Onsager's lower bound for the bohrium atom

The bohrium atom has 107 electrons and a fixed nucleus, with H = Σᵢ(−½∇ᵢ² − 107/rᵢ) + W (continuum, nonrelativistic, atomic units), where W sums 1/rᵢⱼ over 5671 pairs. Bound its lowest energy E by replacing W with a one-electron potential.

Bounds are rounded outwards (lower ones down, upper ones up). Gaps and percentages come from the printed numbers.

The Hartree–Fock determinant [Rn] 5f¹⁴ 6d⁶ 7s ⁶D gives E ≤ −36734. Its repulsion, 13691, is a spherical Hartree energy of 14244 less X = 553 for exchange and self-interaction. Dropping W leaves hydrogenic shells with 2, 8, 18, 32 and 47 electrons, so E ≥ −107²(2/2 + 8/8 + 18/18 + 32/32 + 47/50) ≥ −56559.

Smear each electron into a unit cloud ∝ exp(−|x − xᵢ|²/s²). By Newton's theorem two clouds repel by at most 1/rᵢⱼ, and the 107 clouds minus any screening charge σ have positive Coulomb energy, a square that we drop. If σ is a sum of Gaussians with charges q and radii a,

W ≥ Σᵢu(rᵢ) − D,  u(r) = Σq erf(r/√(a² + s²))/r − 1/(√(2π)s),  D = ΣΣqq′/√(π(a² + a′²)).

The electrons are now independent, so E is at least the sum of the 107 lowest levels of −½∇² − 107/r + u, less D. One Gaussian, with q = 78.6, a = 0.2 and s = 0.052, makes u = 78.6 erf(r/√0.042704)/r − 1/(0.052√(2π)) and D = 78.6²/(0.2√(2π)) ≤ 12323.25. Sturm counts bound the levels from below, per electron: 1s² −5303.88, 2s² −1021.51, 2p⁶ −1018.18, 3s² −268.74, 3p⁶ −262.53, 3d¹⁰ −249.43, 4s² −79.63, 4p⁶ −74.01, 4d¹⁰ −61.86, 5s² −41.76, 4f¹⁴ −41.11, 5p⁶ −39.47, 5d¹⁰ −34.96, 5f¹⁴ −28.38, 6s² −27.96, 6p⁶ −26.85, 6d⁷ −24.67, so E ≥ −26621.25 − 12323.25 ≥ −38945.

Mean radii run from 0.014 to 4.1, so let each electron take, at each r, the allowed s that makes u largest. Each row refits the parameters (the first four rows start from the later ones), and its gap is measured from −36734.

Gaussians in σ | total charge | allowed widths | E ≥ | gap | gap/X | seconds
1 | 78.6 | 0.052 | −38945 | 2211 | 4.00 | 0.8
6 | 105.91 | 0.041 | −37998 | 1264 | 2.29 | 1
6 | 105.9 | 0.023, 0.089 | −37529 | 795 | 1.44 | 1
6 | 106.2 | 0.018, 0.049, 0.16 | −37400 | 666 | 1.20 | 1
1 | 77.5 | all | −38548 | 1814 | 3.28 | 0.6
2 | 95.7 | all | −37480 | 746 | 1.35 | 0.7
3 | 102.7 | all | −37305 | 571 | 1.03 | 2
4 | 103.8 | all | −37281 | 547 | 0.989 | 2
5 | 106.3 | all | −37275 | 541 | 0.978 | 3
6 | 106.8 | all | −37273 | 539 | 0.975 | 3

Of the first row's gap, more Gaussians alone remove 43%, free widths alone 18%, and both 76%.

With the single width 0.041, (q, a) = (0.71, 0.036), (4.1, 0.049), (13.7, 0.082), (34.4, 0.2), (38.1, 0.57), (14.9, 1.6) gives D ≤ 13458.79 and, per electron, the lower bounds 1s² −5206.69, 2s² −955.25, 2p⁶ −943.66, 3s² −255.34, 3p⁶ −244.85, 3d¹⁰ −221.10, 4s² −75.38, 4p⁶ −69.66, 4d¹⁰ −57.67, 4f¹⁴ −39.51, 5s² −24.41, 5p⁶ −21.91, 5d¹⁰ −17.08, 6s² −11.76, 6p⁶ −11.01, 5f¹⁴ −10.98, 7s² −9.92, 6d⁵ −9.90, so E ≥ −24538.90 − 13458.79 ≥ −37998.

The last row's (q, a) = (1.5, 0.013), (5, 0.035), (13.1, 0.084), (32.3, 0.2), (37.8, 0.54), (17.1, 1.4) gives D ≤ 14184.02 (the unrounded sum of self-energies near 69.0, 285, 815, 2081, 1056, 83.3 and cross terms near 227, 261, 273, 118, 20.7, 812, 898, 394, 68.9, 2201, 1022, 180, 2392, 441, 486). At a few radii, with one term for each Gaussian and the smeared electron's self-energy last, adding the terms as rounded:

r | best s | u(r) | screened charge 107 − ru
0.01 | 0.010 | 92 + 151 + 174 + 182 + 79 + 14 − 40 = 652 | 100.5
0.03 | 0.016 | 48 + 122 + 166 + 180 + 79 + 14 − 25 = 584 | 89.5
0.1 | 0.034 | 15.0 + 49.8 + 115.5 + 166.1 + 77.9 + 13.8 − 11.7 = 426.4 | 64.4
0.3 | 0.081 | 5.0 + 16.7 + 43.7 + 102.4 + 70.9 + 13.6 − 4.9 = 247.4 | 32.8
1 | 0.29 | 1.50 + 5.00 + 13.10 + 32.30 + 37.00 + 11.58 − 1.38 = 99.10 | 7.9
3 | 1.1 | 0.50 + 1.67 + 4.37 + 10.77 + 12.59 + 5.60 − 0.36 = 35.14 | 1.6
10 | 4.1 | 0.150 + 0.500 + 1.309 + 3.228 + 3.778 + 1.708 − 0.097 = 10.576 | 1.2

Its lowest levels, beside those of the bare nucleus:

subshell | electrons | −107²/2n² | level ≥ | running sum
1s | 2 | −5725 | −5087.64 | −10175.28
2s | 2 | −1431 | −916.32 | −12007.92
2p | 6 | −1431 | −893.26 | −17367.48
3s | 2 | −636 | −244.86 | −17857.20
3p | 6 | −636 | −232.72 | −19253.52
3d | 10 | −636 | −209.46 | −21348.12
4s | 2 | −358 | −67.90 | −21483.92
4p | 6 | −358 | −61.87 | −21855.14
4d | 10 | −358 | −50.37 | −22358.84
4f | 14 | −358 | −34.07 | −22835.82
5s | 2 | −229 | −16.04 | −22867.90
5p | 6 | −229 | −13.43 | −22948.48
5d | 10 | −229 | −8.64 | −23034.88
5f | 14 | −229 | −2.57 | −23070.86
6s | 2 | −159 | −2.51 | −23075.88
6p | 6 | −159 | −1.68 | −23085.96
6d | 7 | −159 | −0.43 | −23088.97

So E ≥ −23088.97 − 14184.02 ≥ −37273, and the gap of 539 is 1.5% of the upper bound's size and 3.9% of the repulsion. Compared with the determinant, the lowest filling has 1 more in 6d, with 1 fewer in 7s. Deleting each Gaussian in turn, without refitting, costs 73, 391, 1385, 3655, 1608 and 100.

Evaluating each step in the determinant splits the gap (uncertified):

source | first row | last row
smearing | 816 | 233
square: clouds about their spherical mean | 484 | 300
square: that mean minus σ | 756 | 2
the rest: orbital relaxation, mesh and rounding | 155 | 4

The hole energy, u minus the potential of σ, stands in for exchange. Per electron:

orbital | ⟨r⟩ | s there | exchange | hole energy | ratio
1s | 0.014 | 0.011 | −37.8 | −57.7 | 1.5
2s | 0.059 | 0.024 | −16.1 | −27.8 | 1.7
2p | 0.049 | 0.021 | −16.0 | −30.8 | 1.9
3s | 0.14 | 0.043 | −8.49 | −15.3 | 1.8
3p | 0.14 | 0.043 | −8.36 | −16.1 | 1.9
3d | 0.12 | 0.039 | −8.25 | −17.1 | 2.1
4s | 0.30 | 0.081 | −4.66 | −8.52 | 1.8
4p | 0.30 | 0.081 | −4.51 | −8.69 | 1.9
4d | 0.29 | 0.079 | −4.26 | −8.82 | 2.1
4f | 0.27 | 0.074 | −3.90 | −8.92 | 2.3
5s | 0.59 | 0.16 | −2.40 | −4.46 | 1.9
5p | 0.61 | 0.17 | −2.25 | −4.38 | 1.9
5d | 0.66 | 0.18 | −1.95 | −4.11 | 2.1
5f | 0.78 | 0.21 | −1.40 | −3.41 | 2.4
6s | 1.3 | 0.40 | −0.854 | −1.80 | 2.1
6p | 1.5 | 0.48 | −0.711 | −1.61 | 2.3
6d | 2.1 | 0.71 | −0.452 | −1.07 | 2.4
7s | 4.1 | 1.6 | −0.157 | −0.408 | 2.6

Summed over the determinant's electrons, hole energies overshoot exchange by 40, 112, 149, 149, 67, 11 and 0.25 in shells n = 1, 2, 3, 4, 5, 6 and 7. The Thomas–Fermi energy −0.768745 × 107^(7/3) = −41784 is provably too low, and with Scott's term 107²/2 it becomes −36060, which is provably too high. The gap is 2617 times the 7s orbital's binding energy, 0.206, far too coarse for ionization energies.